A ring of 13 squares around 1/10 of a flux quantum

A · · · ·
B C D E ·
F ○ G H I
J K L M ·

A flux f = 1/10 threads the hole ○, and the lettered unit squares are field-free, with Neumann walls. Bound the lowest eigenvalue λ₁ of the continuum magnetic Laplacian.

Bounds, including those on the difference between two levels, are rounded outwards (lower ones down, upper ones up). Gaps and that difference come from the printed bounds.

For an upper bound, let ψ have constant modulus, and let its phase change only across the strips from the hole to the outside: C, F and K of length 1; GHI of length 3. They add like resistors, to Σ1/length = 10/3, so λ₁ ≤ (π/5)²/(13×10/3) ≤ 0.00912.

From below, split ψ into its means on the squares and a remainder, which costs at least π². That gives 1/λ₁ ≤ 1/a + 1/π², where a is the lowest level of the squares' graph Laplacian, with the phase π/5 on JK. Less 0.00412, that matrix has these Gaussian pivots:

square | neighbours | diagonal | pivot
A | B | 0.99588 | 0.996
B | A C F | 2.99588 | 1.992
C | B D | 1.99588 | 1.494
D | C E G | 2.99588 | 2.326
E | D H | 1.99588 | 1.566
F | B J | 1.99588 | 1.263
G | D H L | 2.99588 | 2.421
H | E G I M | 3.99588 | 2.666
I | H | 0.99588 | 0.621
J | F K | 1.99588 | 1.182
K | J L | 1.99588 | 1.150
L | G K M | 2.99588 | 1.396
M | H L | 1.99588 | 2.4×10⁻⁵

All 13 are positive, so a > 0.00412 and λ₁ ≥ 0.00411. On Crouzeix–Raviart triangles of diameter h:

h | edges | Liu's bound | linear Ritz | gap/Ritz | time
1 | 89 | 0.00461 | 0.00602 | 23% | 10 ms
1/2 | 334 | 0.00494 | 0.00552 | 11% | 20 ms
1/4 | 1292 | 0.00510 | 0.00533 | 4.3% | 40 ms
1/8 | 5080 | 0.005166 | 0.005257 | 1.7% | 0.1 s

Given Liu's bound on a higher level, Lehmann–Goerisch with quartic elements encloses two.

f | graph bound | given | λ₁ | λ₂ | strips' bound
1/12 | 0.00285 | λ₃ ≥ 0.65 | 0.003624 to 0.003625 | 0.3256 to 0.3257 | π²/1560 ≤ 0.00633
1/10 | 0.00411 | λ₃ ≥ 0.653 | 0.005210 to 0.005211 | 0.3217 to 0.3218 | 3π²/3250 ≤ 0.00912
1/6 | 0.0112 | λ₃ ≥ 0.665 | 0.01433 to 0.01434 | 0.3006 to 0.3007 | π²/390 ≤ 0.0254
1/4 | 0.0249 | λ₃ ≥ 0.682 | 0.03154 to 0.03155 | 0.2660 to 0.2661 | 3π²/520 ≤ 0.0570
1/3 | 0.0427 | λ₃ ≥ 0.697 | 0.05392 to 0.05393 | 0.2281 to 0.2282 | 2π²/195 ≤ 0.102
5/12 | 0.0618 | λ₃ ≥ 0.708 | 0.07774 to 0.07775 | 0.1938 to 0.1939 | 5π²/312 ≤ 0.159
1/2 | 0.0722 | λ₃ ≥ 0.711 | 0.09060 to 0.09062 | 0.1773 to 0.1774 | 3π²/130 ≤ 0.228

At f = 1/2 they avoid crossing by 0.0866 to 0.0868, and the lower quartic state has these probabilities, in percent and uncertified:

 3.2    ·    ·    ·    ·
 2.2  5.5 10.2 13.0    ·
 0.3    ○ 10.6 13.2 15.4
 0.8  3.9  9.2 12.5    ·